Weighted cluster bounds for the Kondo–Heisenberg model on a two-dimensional net with 12-rings and three sites per cell at n = 1

Spin-½ electrons move on an infinite two-dimensional lattice with sites A, B and C in each cell. Each site i also has a localized spin ½, labelled i′. Each cell's bonds, with the far end's cell offset in brackets, are of two types:
  α: A–B, A–C
  β: B–B(0,1), C–C(1,1)
Coordination numbers are 2 for A, and 3 for B and C.

  H = Σ_bonds [−t T_ij + J′ S_i′·S_j′] + Σ_sites J_K S_i·S_i′,

with T_ij = Σ_σ (c†_iσ c_jσ + h.c.) and S_i the spin at i. Here t = 1, J′ = 2 and J_K = 1.5. There is n = 1 electron per site, and e is the ground-state energy per site. How well do clusters of 2 to 5 sites bound e from below?

Bounds are rounded outwards (lower ones down, upper ones up), and levels are rounded down unless marked “about”. Unless stated otherwise, gaps and percentages come from the printed numbers.

Single bonds. Sharing each site's terms equally among its bonds writes H as a sum of two-site operators h.
  α, 2 per cell (1 = A, 2 = B): h = −T_12 + 2 S_1′·S_2′ + 0.75 S_1·S_1′ + 0.5 S_2·S_2′. With N = 0 to 4 electrons the lowest levels are −1.5, −2.5219, −3.5434, −2.5219 and −1.5.
  β, 2 per cell (1 = B, 2 = B): h = −T_12 + 2 S_1′·S_2′ + 0.5(S_1·S_1′ + S_2·S_2′). The levels are −1.5, −0.625 − 0.25√57 ≥ −2.5125, −3.5268, −0.625 − 0.25√57 ≥ −2.5125 and −1.5.
The minima add, so e ≥ [2 × (−3.5434) + 2 × (−3.5268)]/3 ≥ −4.7135.

Upper bounds come from trial states. Uncorrelated sites, filled at random so as to minimize just the on-site terms, have energy −1.125. A Fermi sea among frozen local spins (hardly any net spin) gives e ≤ −2.1769. Separate strips holding 5/6 of the bonds, in matrix-product states of bond dimension 120, give e ≤ −2.3384. A gap is the distance from a lower bound to −2.3384, relative to the energy −1.125 + 2.3384 = 1.2134 gained over the uncorrelated sites.

Anderson's clusters. Averaging a ground state over the lattice's symmetries keeps its energy and gives equivalent terms equal means. The equivalent sites are B ~ C. So if a cluster operator h has the same total coefficient, for each type of term, as one cell of H, then 3e = ⟨h⟩, which is at least the lowest level λ of h over all sectors of particle number and Sᶻ. Particle–hole symmetry makes a chemical potential unnecessary. A cluster's means refer to the lowest state of h, or to a mixture if there are several. The table gives the lower bound on e when each total is shared equally, and when the shares are optimized. Sites are named by position, so B10 is site B of cell (1,0).
row | sites | shape | bonds | largest sector | equal weights | optimized | gap | seconds
(a) | A00 B00 B01 | path | 1α 1β | 56 | −3.5194 | −3.3630 | 84% | <0.1
(b) | A00 B00 C00 B01 | path | 2α 1β | 346 | −3.7376 | −3.3208 | 81% | 0.2
(c) | B00 A01 B01 B02 | star | 1α 2β | 346 | −3.2508 | −2.9544 | 51% | 0.1
(d) | A00 B00 C00 A01 B01 | path | 3α 1β | 2252 | −3.5405 | −3.2035 | 71% | 3
(e) | B00 A01 B01 C01 B02 | tree | 2α 2β | 2252 | −3.1762 | −2.8356 | 41% | 1
With equal weights (b) and (d) each lose to some smaller cluster. Optimized, (c) with 4 sites beats every equal-weight row.

Number the sites as listed, from 1. Row (a) has bonds α 12, β 23. Its optimized weights round to
  h = −2 T_12 − 2 T_23 + 1.5 S_1·S_1′ + 4.8 S_2·S_2′ − 1.8 S_3·S_3′ + 4 S_1′·S_2′ + 4 S_2′·S_3′.
With 0, 1, 2, … electrons the lowest levels are about −4.00, −7.50, −10.045, −10.089, −10.045, −7.50, −4.00. The proved minimum gives e ≥ −10.0890/3 = −3.3630.

Row (b) has bonds α 12 13, β 24. Its optimized weights round to
  h = −1.77 T_12 − 0.23 T_13 − 2 T_24 + 1.5 S_1·S_1′ + 3.48 S_2·S_2′ − 0.22 S_3·S_3′ − 0.26 S_4·S_4′ + 3.62 S_1′·S_2′ + 0.38 S_1′·S_3′ + 4 S_2′·S_4′.
The levels are about −4.03, −7.00, −9.60, −9.946, −9.963, −9.946, −9.60, −7.00, −4.03. The proved minimum gives e ≥ −9.9635/3 ≥ −3.3212. A separate certificate, not shown, has less rounded coefficients, and its own minimum over all particle numbers gives −3.3208.

Row (c) has bonds α 23, β 13 34. Its optimized weights round to
  h = −2 T_23 − 2(T_13 + T_34)/2 + 1.5 S_2·S_2′ + 3 S_3·S_3′ + 4 S_2′·S_3′ + 4(S_1′·S_3′ + S_3′·S_4′)/2.
The levels are about −3.56, −6.28, −8.69, −8.863, −8.863, −8.863, −8.69, −6.28, −3.56. The proved minimum gives e ≥ −8.8630/3 ≥ −2.9544.

Row (e) has bonds α 23 24, β 13 35. In its certificate, h is the sum over rows of the coefficient times the average of the operators.
operators | equal share | mean at equal shares (uncertified) | optimized coefficient, rounded
T_ij on α bonds, total −2:
  T_23 | 1/2 | 0.75 | −1.66
  T_24 | 1/2 | 1.76 | −0.34
S_i·S_i′ on B and C, total 3:
  S_1·S_1′, S_5·S_5′ | 1/2 | −0.33 | 0
  S_3·S_3′ | 1/4 | −0.06 | 3.03
  S_4·S_4′ | 1/4 | −0.16 | −0.03
S_i′·S_j′ on α bonds, total 4:
  S_2′·S_3′ | 1/2 | −0.22 | 3.16
  S_2′·S_4′ | 1/2 | −0.65 | 0.84
The terms that leave no choice add −2(T_13 + T_35)/2 + 1.5 S_2·S_2′ + 4(S_1′·S_3′ + S_3′·S_5′)/2.
The levels are about −3.41, −5.95, −8.06, −8.39, −8.507, −8.507, −8.507, −8.39, −8.06, −5.95, −3.41. The proved minimum gives e ≥ −8.5068/3 = −2.8356. Equal weights let ⟨T_24⟩ exceed ⟨T_23⟩ by 1.01, and the optimum brings both to about 1.31.

Reweighting (e) gains 0.3406, or 41% of its gap at equal weights. By the unrounded bounds of separate runs, reweighting only S_i·S_i′ with S_i′·S_j′ gives 64% of that gain and only T_ij gives 31%.

The gap 0.4972 of (e) splits among the terms of H by the difference of their uncertified means:
term | coefficient per site | mean in the bound | in the best trial state | part of the gap
T_ij on α bonds | −2/3 | 1.313 | 1.145 | 0.112
T_ij on β bonds | −2/3 | 0.995 | 0.628 | 0.245
S_i·S_i′ on A | 0.5 | −0.158 | −0.215 | −0.029
S_i·S_i′ on B and C | 1 | −0.121 | −0.222 | −0.101
S_i′·S_j′ on α bonds | 4/3 | −0.452 | −0.402 | 0.067
S_i′·S_j′ on β bonds | 4/3 | −0.371 | −0.219 | 0.203

Result: −2.8356 ≤ e ≤ −2.3384, a gap of 41%. The lower bound comes from row (e), as worked above. The best mean-field energy found, −2.1769, is too high by 0.1615 to 0.6587.